Using the spin of an open shell in a 2-RDM bound: 7 electrons in 7 orbitals of H₃C···H···SiH₃ with H1 1.48 Å from C and 1.58 Å from Si

The reacting complex H₃C···H···SiH₃, with H1 1.48 Å from C and 1.58 Å from Si, in a straight line. Bond lengths in Å: C–H4, C–H5 1.08. We keep 7 electrons in 7 localized ROHF/6-31G* orbitals of the doublet, and freeze the other 20. Filled in the mean field: 1 = σ(C–H5), 2 = σ(C–H4), 3 = σ(C–H1–Si). Half filled: 4 = sp(C) − sp(Si). Empty: 5 = σ*(C–H1–Si), 6 = σ*(C–H4), 7 = σ*(C–H5).

H = Σ h_pq E_pq + ½ Σ (pq|rs)(E_pq E_rs − δ_qr E_ps), where E_pq = a_p†a_q + b_p†b_q, and a and b annihilate up and down electrons. Our bounds are for this finite model, defined by these rounded integrals, with h_pq = h_qp, (pq|rs) = (qp|rs) = (rs|pq) and all others zero. Repulsion integrals under 15 were replaced by their mean field. All energies are in millihartree.
h11 = −3094, h22 = −3093, h33 = −2605, h44 = −2506, h55 = −1775, h66 = −2206, h77 = −2206, h12 = −156, h13 = −54, h14 = −84, h15 = −16, h16 = −62, h17 = −326, h23 = −54, h24 = −84, h25 = −16, h26 = −326, h27 = −62, h34 = −423, h35 = 172, h45 = −416, h46 = 22, h47 = 22, h56 = 29, h57 = 29, h67 = −13
(11|11) = 694, (11|22) = 402, (11|33) = 281, (11|44) = 388, (11|55) = 274, (11|66) = 415, (11|77) = 634, (22|22) = 694, (22|33) = 281, (22|44) = 388, (22|55) = 274, (22|66) = 634, (22|77) = 415, (33|33) = 541, (33|44) = 393, (33|55) = 497, (33|66) = 278, (33|77) = 278, (44|44) = 440, (44|55) = 371, (44|66) = 387, (44|77) = 388, (55|55) = 496, (55|66) = 273, (55|77) = 273, (66|66) = 633, (66|77) = 423, (77|77) = 633
(12|12) = 15, (14|14) = 27, (16|16) = 21, (17|17) = 152, (24|24) = 27, (26|26) = 152, (27|27) = 21, (34|34) = 89, (35|35) = 112, (45|45) = 69, (46|46) = 23, (47|47) = 23, (67|67) = 21
(11|12) = 19, (11|15) = 16, (11|26) = 91, (11|27) = 31, (11|34) = 94, (11|45) = 104, (11|46) = −27, (11|47) = 24, (11|56) = −15, (22|12) = 19, (22|16) = 31, (22|17) = 91, (22|25) = 16, (22|34) = 94, (22|45) = 104, (22|46) = 24, (22|47) = −27, (22|57) = −15, (33|14) = 30, (33|17) = 43, (33|24) = 30, (33|26) = 43, (33|34) = −22, (33|35) = −120, (44|14) = 23, (44|17) = 80, (44|24) = 23, (44|26) = 80, (44|34) = 68, (44|35) = −19, (44|45) = 77, (55|14) = 26, (55|17) = 47, (55|24) = 26, (55|26) = 47, (55|35) = −117, (66|16) = 23, (66|17) = 97, (66|34) = 95, (66|45) = 106, (66|46) = 15, (66|47) = −21, (77|26) = 97, (77|27) = 23, (77|34) = 95, (77|45) = 106, (77|46) = −21, (77|47) = 15
(12|16) = 15, (12|27) = 15, (14|17) = 18, (14|47) = 15, (16|67) = 18, (17|26) = 38, (17|34) = 31, (17|45) = 35, (17|47) = −18, (24|26) = 18, (24|46) = 15, (26|34) = 31, (26|45) = 35, (26|46) = −18, (27|67) = 18, (34|45) = 66

How cheaply can we narrow the window on the energy E of the lowest doublet, and how much comes from its spin alone? The variational 2-RDM (two-electron reduced density matrix) lower bound, or bootstrap, is a semidefinite program. Its unknowns are the one- and two-body moments (expectation values), and it minimizes ⟨H⟩ under conditions that the true state meets. The moments that it finds, the minimizer, need not be those of any state. They can be taken real, and averaged over spin rotations. For an open shell, averaging over rotations makes the program smaller but the bound weaker. We start with the sum rules ⟨N⟩ = 7, ⟨E_pq N⟩ = 7⟨E_pq⟩ and ⟨S²⟩ = ¾, and with ⟨O†O⟩ ≥ 0 for every O that removes two electrons (the P condition), adds two (Q) or moves one (G). Our plan from the start is to take the state with Sz = S in place of the average over rotations. In the first step we compare that with some cheap conditions, and then we set a target for the gap. At each later step we try further conditions, going on to larger ones, up to a limit, if none gains much. We shortlist them by their results, and from that list keep the cheapest that meets the target, or else the cheapest that gains at least three quarters as much as the best.

For orbital 1, say, α1 = a1†a1, β1 = b1†b1, α1′ = 1 − α1, n1 = E11, m1 = 2 − n1, q1 = n1 − 1, S1 is its spin, and z1, s1 and d1 project on zero, single and double occupation. A configuration lists the number of electrons in each orbital. The upper bound comes from a trial state, here the lowest doublet eigenvector, at −12192.447. Its main configurations, with their weights rounded down, are 2221000 96.0%, 2211100 1.1%, 2021020 0.70%, 0221002 0.69%, 2201200 0.58%, 2212000 0.14%. Numbers are computed in floating point unless they are called proved. Proved bounds are rounded outwards. Unproved energies and gains can be off by 1 in their last digit, as we round them so that they add up. Working uses the printed numbers, an expectation value given without working uses the unrounded moments, and a 0 may be a small number rounded.

Step 1. P, Q and G give −12200.247, which leaves a gap of 7.800. We show a few of the moments, rounded, in units of 10⁻⁴. We mostly pick ones that differ a lot from the trial state's, or that a test below depends on.
moment | meaning | trial state | minimizer
d5 | σ*(C–H1–Si) doubly occupied | 59 | 115
m1n5 | holes in σ(C–H5) times electrons in σ*(C–H1–Si) | 11 | 114
m2n5 | holes in σ(C–H4) times electrons in σ*(C–H1–Si) | 11 | 113
m3n5 | holes in σ(C–H1–Si) times electrons in σ*(C–H1–Si) | 355 | 481
S1·S4 | spin correlation of σ(C–H5) and orbital 4 | −4 | 18
S2·S4 | spin correlation of σ(C–H4) and orbital 4 | −4 | 18
E53² | a pair from σ(C–H1–Si) to σ*(C–H1–Si) | −1521 | −1815
Against the trial state, the minimizer changes the terms of H that move no electrons by +9.14. Among the others, it saves most on moving a pair from σ(C–H1–Si) to σ*(C–H1–Si) (−3.29), then a pair from σ(C–H4) to σ*(C–H4) (−2.08), then a pair from σ(C–H5) to σ*(C–H5) (−2.08).

In this step we search separately for inequalities that involve the total spin, and reserve up to two numbered tests for them, even if other kinds of test promise more. To find the other numbered tests, we scan thousands of simple inequalities and equations at the minimizer, and pick a few that it breaks, favouring short ones with a large estimated gain.

(1) Let T = S3 + S4 + S5, the spin of σ(C–H1–Si), orbital 4 and σ*(C–H1–Si), and R = S − T. They must couple to spin ½, so T·S = ½(S² + T² − R²) is 0 if T² = 0, and otherwise has these ranges: T² = ¾, −¼ to ¾; T² = 2, −½ to 1; T² = 15/4, −¾ to 5/4. So T² − T·S ≥ 0.
⟨T·R⟩ = ⟨S1·S3 + S2·S3 + S3·S6 + S3·S7 + S1·S4 + S2·S4 + S4·S6 + S4·S7 + S1·S5 + S2·S5 + S5·S6 + S5·S7⟩ = 5 + 5 + 2 + 1 + 18 + 18 + 15 + 15 + 0 + 1 + 8 + 8 = 96
With T·S = T² + T·R, ⟨T² − T·S⟩ = ⟨−T·R⟩ = −96, which is impossible. The trial state gives 15.3.

(2) W = S4·S5 − S3·S5 vanishes unless σ*(C–H1–Si) has an unpaired electron. If only orbital 4 has one too, W ≥ −¾, and if only 3 has, W ≥ −¼. If both have, W is 0 in the quartet and ±½√3 in the doublets. So, rounding down, W ≥ −⅞ s5.
⟨⅞ s5 + S4·S5 − S3·S5⟩ = ⅞(40) + (−75) − 9 = −49, which is impossible. The trial state gives 27.8. Mixing in 49/76.8 ≈ 64% of the trial state would repair it, so alone it can close at most that much of the gap.

(3) An odd number of electrons in σ(C–H1–Si), orbital 4 and σ*(C–H1–Si) leaves a net spin. With Y = m3 − q4 − n5 and T = S3 + S4 + S5, Y + 2Tz is odd, so its square is at least 1, and averaging over rotations gives 3Y² + 4T² ≥ 3.
⟨Y²⟩ = ⟨1 + m3 + n5 + 2 z3 − s4 + 2 d5 − 2 m3q4 − 2 m3n5 + 2 q4n5⟩ = 10000 + 281 + 270 + 2(114) − 9938 + 2(115) − 2(43) − 2(481) + 2(−4) = 15
⟨T²⟩ = ⟨¾ s3 + ¾ s4 + ¾ s5 + 2 S3·S4 + 2 S3·S5 + 2 S4·S5⟩ = ¾(53) + ¾(9938) + ¾(40) + 2(−55) + 2(9) + 2(−75) ≈ 7281
⟨3Y² + 4T² − 3⟩ = 3(15) + 4(7281) − 30000 = −831, which is impossible. The trial state gives 5.3.

Erdahl's T1 condition is ⟨O†O + OO†⟩ ≥ 0 for any sum O of products of three annihilators. The three-body terms cancel. T2 is like T1, but for products of a creator followed by two annihilators. Braces limit O to some orbitals. Three sets in braces give the orbitals for each of O's three factors. Doublet or quartet limits O to that spin. We can ask that a few orbitals have a positive reduced density matrix, with only the electron numbers and spins that the other orbitals can complete. Its higher moments are new unknowns, shared with any other condition on those orbitals.
A condition's cost is its number of Lagrange multipliers: one for an equation or inequality, and r(r + 1)/2 for each spin block with r rows, which makes 3724 for P, Q and G. Its least eigenvalue is that of its matrix at the current minimizer, in the moments' units, with a row for each distinct product of operators. Its gain is the rise in the bound when we add it and solve again. A density matrix has a row for each allowed state. Higher moments are chosen to make the least eigenvalue as large as possible, even where kept conditions share them.
Instead of averaging over rotations, we can take the member |ψ⟩ of the multiplet with Sz = S. Its up and down moments are then separate unknowns, the sum rules say that N↑ − 4, N↓ − 3 and S₊ = Σ a_p†b_p annihilate it, and each block has one change in Sz instead of one spin.
To search for good orbitals for a type of condition, we estimate the gains of many choices, solve with up to three of the most promising, and list the best. Other candidates may just take the orbitals of a numbered test. In all we solve with 17 conditions, and list 9.
condition | cost | least eigenvalue | gain
(2) alone | 1 | – | 0.170
(1) alone | 1 | – | 0.673
(3) for every choice of orbitals | 35 | – | 0.698
(1) for every choice of orbitals | 35 | – | 0.673
quartet T2 on {3,5}†{3,5,7}{4,5,7} | 78 | −60 | 0.772
density matrix of {2,4,6} | 105 | −5.2 | 1.249
T1 on {1,4,6,7} | 220 | −53 | 1.327
T2 on {2,4,6} | 423 | −62 | 1.187
P, Q and G for Sz = S | 10675 | – | 5.110
Taking Sz = S gains most in this table, but we put a low cap on the others' cost. Adding all of T1 instead would gain 5.902 at a cost of 6958. As planned, we take Sz = S from now on, and the gap falls to 2.690. We set a target of 0.4.

Step 2.
moment | meaning | trial state | minimizer
m1n7 | holes in σ(C–H5) times electrons in σ*(C–H5) | 325 | 362
m2n5 | holes in σ(C–H4) times electrons in σ*(C–H1–Si) | 11 | 113
m3n5 | holes in σ(C–H1–Si) times electrons in σ*(C–H1–Si) | 355 | 376
α2 − β2 | spin density of σ(C–H4) | 7 | 11
α4 − β4 | spin density of orbital 4 | 9773 | 9766

(4) X = α4 + α5 − α3′ takes integer values, so X(X − 1) ≥ 0.
⟨½X(X − 1)⟩ = ⟨α3′ − α3′α4 − α3′α5 + α4α5⟩ = 81 − 71 − 81 + 67 = −4, which is impossible. The trial state gives 0.2.

(5) This tests the amplitude for moving a pair from σ(C–H5) to σ(C–H4) with the T1 operators u = a1b1a7 and v = a2b2a7, writing (u,v) for ⟨u†v + vu†⟩.
(u,u) = ⟨α1β1α7 + α1′β1′α7′⟩ = ⟨α7 + α1′β1′ − α1′α7 − β1′α7⟩ = 103 + 84 − 95 − 93 = −1, which is already impossible
(v,v) = ⟨α2β2α7 + α2′β2′α7′⟩ = ⟨α7 + α2′β2′ − α2′α7 − β2′α7⟩ = 103 + 85 − 25 − 24 = 139
(u,v) = ⟨a2†b2†b1a1⟩ = 39
For O = 4u − v, (O,O) = 16(−1) + 139 − 8(39) = −189, which is impossible. The trial state gives 73.

(6) In a doublet, the spins of σ(C–H4) and σ*(C–H4) are correlated equally along every axis, since 3 S2z S6z − S2·S6 has spin 2, which can't couple ½ to ½.
⟨3 S2z S6z − S2·S6⟩ = ⟨−½ α2′α6 + ½ β2′α6 + ½ α2′β6 + a2†b6†b2a6 − ½ β2′β6⟩ = −½(95) + ½(93) + ½(79) + 6 − ½(96) = −3.5, which is impossible.

T2′ extends T2 by letting each of its two squares add its own single annihilators, on any of the same orbitals, to O. Spin-resolved P, Q and G count only the part of O|ψ⟩ whose spin equals its Sz = M ≥ 0. With O′ = [S₊, O] and O″ = [S₊, O′], its squared norm is ⟨O†O⟩ − ⟨O′†O′⟩/(2M + 2) + ⟨O″†O″⟩/(2(2M + 2)(2M + 3)). The quadrupole sum rules say that all two-body operators of spin 2 have zero expectation in a doublet.
We solve with 15 conditions, and list 12.
condition | cost | least eigenvalue | gain
(5) with any coefficients | 3 | −11 | 0.116
(4) for every choice of orbitals | 35 | – | 0.022
T2 on {1,2} | 116 | −7.6 | 0.006
quadrupole sum rules | 231 | – | 0.328
density matrix of {3,4,5} | 232 | – | 0.373
T1 on {1,2}{6,7}{1,2,6} | 362 | −13 | 0.370
T2′ on {1,7}†{4}{1,7} | 362 | −10 | 0.055
density matrices of all pairs | 546 | – | 0.011
density matrices of {1,2,6}, {1,2,7}, {1,6,7} and {3,4,5} | 928 | – | 1.174
spin-resolved P | 1456 | −29 | 0.092
spin-resolved Q | 1456 | −24 | 0.088
spin-resolved G | 6076 | −43 | 0.842
We keep the density matrices of {1,2,6}, {1,2,7}, {1,6,7} and {3,4,5}, and the gap falls to 1.516.

Step 3. The unit is now 10⁻⁵.
moment | meaning | trial state | minimizer
m2n5 | holes in σ(C–H4) times electrons in σ*(C–H1–Si) | 110 | 1340
n5n6 | electrons in σ*(C–H1–Si) times electrons in σ*(C–H4) | 104 | 1332
α3 − β3 | spin density of σ(C–H1–Si) | 1062 | 1167
α4 − β4 | spin density of orbital 4 | 97734 | 97602
E53 | an electron from σ(C–H1–Si) to σ*(C–H1–Si) | −360 | −384

(7) In a doublet, the spins of orbital 4 and σ*(C–H1–Si) are correlated equally along every axis, since 3 S4z S5z − S4·S5 has spin 2, which can't couple ½ to ½.
⟨3 S4z S5z − S4·S5⟩ = ⟨½ α4α5 − ½ β4α5 − ½ α4β5 + a4†b5†b4a5 + ½ β4β5⟩ = ½(798) − ½(892) − ½(838) + 438 + ½(8) = −24, which is impossible.

We solve with 11 conditions, and list 8.
condition | cost | least eigenvalue | gain
T2 on {1,2} | 116 | 93 | 0.000
quadrupole sum rules | 231 | – | 0.197
T2′ on {4,6}†{6}{2,4} | 362 | −56 | 0.033
T1 on {7}{1,4,5}{4,6,7} | 410 | −120 | 0.063
density matrices of {1,4,7}, {1,5,7}, {2,4,6} and {2,5,6} | 928 | – | 0.447
spin-resolved Q | 1456 | −148 | 0.036
spin-resolved P | 1456 | −193 | 0.060
spin-resolved G | 6076 | −322 | 0.447
We keep the density matrices of {1,4,7}, {1,5,7}, {2,4,6} and {2,5,6}, and the gap falls to 1.069.

Step 4. The unit is now 10⁻⁴.
moment | meaning | trial state | minimizer
m2n5 | holes in σ(C–H4) times electrons in σ*(C–H1–Si) | 11 | 63
m3n5 | holes in σ(C–H1–Si) times electrons in σ*(C–H1–Si) | 355 | 366
α3 − β3 | spin density of σ(C–H1–Si) | 106 | 111
α4 − β4 | spin density of orbital 4 | 9773 | 9760
E53 | an electron from σ(C–H1–Si) to σ*(C–H1–Si) | −36 | −35
Against the trial state, the minimizer changes the terms of H that move no electrons by +2.70. Among the others, it saves most on moving an electron from σ(C–H1–Si) to σ*(C–H1–Si) (−0.36), then a pair from σ(C–H4) to σ*(C–H4) (−0.30), then a pair from σ(C–H5) to σ*(C–H5) (−0.29).

(8) This tests the amplitude for moving an electron from σ(C–H5) to σ(C–H1–Si) with the T1 operators u = b3b4b5, v = b1b4b5 and w = b2b4b5.
(u,u) = ⟨β3β4β5 + β3′β4′β5′⟩ = ⟨β3′ − β3′β4 − β3′β5 + β4β5⟩ = 191 − 109 − 83 + 1 = 0
(v,v) = ⟨β1β4β5 + β1′β4′β5′⟩ = ⟨β1′ − β1′β4 − β1′β5 + β4β5⟩ = 100 − 18 − 11 + 1 = 72
(w,w) = ⟨β2β4β5 + β2′β4′β5′⟩ = ⟨β2′ − β2′β4 − β2′β5 + β4β5⟩ = 101 − 18 − 12 + 1 = 72
(u,v) = ⟨−b3†b1 + b3†b1β4 + b3†b1β5⟩ = −20 + 5 + 3 = −12
(u,w) = ⟨−b3†b2 + b3†b2β4 + b3†b2β5⟩ = −19 + 5 + 3 = −11
(v,w) = ⟨−b2†b1 + b2†b1β4 + b2†b1β5⟩ = −20 + 2 + 1 = −17
For O = 7u + v + w, (O,O) = 49(0) + 72 + 72 + 14(−12) + 14(−11) + 2(−17) = −212, which is impossible. The trial state gives 83.

(9) In a doublet, the spins of σ(C–H5) and σ*(C–H5) are correlated equally along every axis, since 3 S1z S7z − S1·S7 has spin 2, which can't couple ½ to ½.
⟨3 S1z S7z − S1·S7⟩ = ⟨−½ α1′α7 + ½ β1′α7 + ½ α1′β7 + a1†b7†b1a7 − ½ β1′β7⟩ = −½(90.4) + ½(85.4) + ½(75.7) + 8.7 − ½(88.8) = −0.35, which is impossible.

We solve with 28 conditions, and list 12. From a long list like this one we also drop some at random, but never the best of all.
condition | cost | least eigenvalue | gain
T1 on {4}{5}{1,2,3} | 102 | −4.2 | 0.032
quadrupole sum rules | 231 | – | 0.087
T2′ on {1,2,3}†{2}{6} | 318 | −8.7 | 0.011
T1 on {7}{1,2}{1,2,3,4} | 336 | −7.9 | 0.020
spin-resolved Q | 1456 | −10 | 0.018
spin-resolved P | 1456 | −4.7 | 0.017
T1 on {1,2,4,6,7} | 2660 | −6.7 | 0.197
T2′ on {1,2,3,4,6}†{1,2}{6,7} | 5676 | −10 | 0.031
spin-resolved G | 6076 | −15 | 0.196
all of T1 | 23016 | −17 | 0.614
T2′ on {1,2,4,6,7} | 36960 | −17 | 0.347
T2 on {1,2,3,4,5,6,7}†{1,2,6}{1,2,4,6,7} | 48342 | −15 | 0.433
We keep all of T1, and the gap falls to 0.455.

Step 5.
moment | meaning | trial state | minimizer
m1n5 | holes in σ(C–H5) times electrons in σ*(C–H1–Si) | 11 | 42
m2n5 | holes in σ(C–H4) times electrons in σ*(C–H1–Si) | 11 | 42
α3 − β3 | spin density of σ(C–H1–Si) | 106 | 108
α4 − β4 | spin density of orbital 4 | 9773 | 9768
E53 | an electron from σ(C–H1–Si) to σ*(C–H1–Si) | −36 | −37

condition | cost | least eigenvalue | gain
quadrupole sum rules | 231 | – | 0.032
density matrices of all pairs | 546 | – | 0.000
density matrices of {1,2,3}, {1,2,4}, {1,3,5} and {2,3,5} | 928 | – | 0.026
spin-resolved P | 1456 | −0.36 | 0.002
spin-resolved Q | 1456 | −0.21 | 0.001
spin-resolved G | 6076 | −2.7 | 0.037
T2 on {1,2,3,5} | 8432 | −0.77 | 0.003
We keep the quadrupole sum rules, and the gap falls to 0.423.

Step 6.
moment | meaning | trial state | minimizer
m1n5 | holes in σ(C–H5) times electrons in σ*(C–H1–Si) | 11 | 39
m2n5 | holes in σ(C–H4) times electrons in σ*(C–H1–Si) | 11 | 39
α3 − β3 | spin density of σ(C–H1–Si) | 106 | 108
α4 − β4 | spin density of orbital 4 | 9773 | 9768
E53 | an electron from σ(C–H1–Si) to σ*(C–H1–Si) | −36 | −37

condition | cost | least eigenvalue | gain
density matrices of {1,2,3}, {1,2,4}, {1,3,5} and {2,3,5} | 928 | – | 0.020
spin-resolved P | 1456 | −0.37 | 0.002
spin-resolved Q | 1456 | −0.26 | 0.002
spin-resolved G | 6076 | −1.3 | 0.057
T2 on {1,2,3,5} | 8432 | −0.40 | 0.002
The last addition has raised the gain of spin-resolved G from 0.037 to 0.057. We keep spin-resolved G, and the gap falls to 0.366.

That meets the target. All three spin-resolved conditions and the quadrupole sum rules, in place of our additions, would leave 1.620. Leaving out each addition in turn would lose 0.064, 0.000, 0.409, 0.052 and 0.057. So the density matrices of {1,4,7}, {1,5,7}, {2,4,6} and {2,5,6}, the costliest that the target can spare, could now be dropped, which would save 928 and leave a gap of 0.366. For comparison, P, Q and G for Sz = S would leave 0.618 with all of T1 at a cost of 23016, or 0.038 with all of T2′ at a cost of 276276.

For the conditions that we kept, the Lagrange multipliers write H as a constant plus terms with nonnegative expectation values (a sum-of-squares certificate, too long to print). Rounding them and the trial state, checking in exact arithmetic and rounding the result outwards proves −12192.813 ≤ E ≤ −12192.446.
Evaluating the certificate in the trial state shows where the remaining gap is, rounded so as to add up: 0.006 in P, 0.004 in Q, 0.009 in G, 0.024 in the density matrices of {1,2,6}, {1,2,7}, {1,6,7} and {3,4,5}, 0.001 in the density matrices of {1,4,7}, {1,5,7}, {2,4,6} and {2,5,6}, 0.131 in all of T1 and 0.191 in spin-resolved G. The other condition has under 0.001.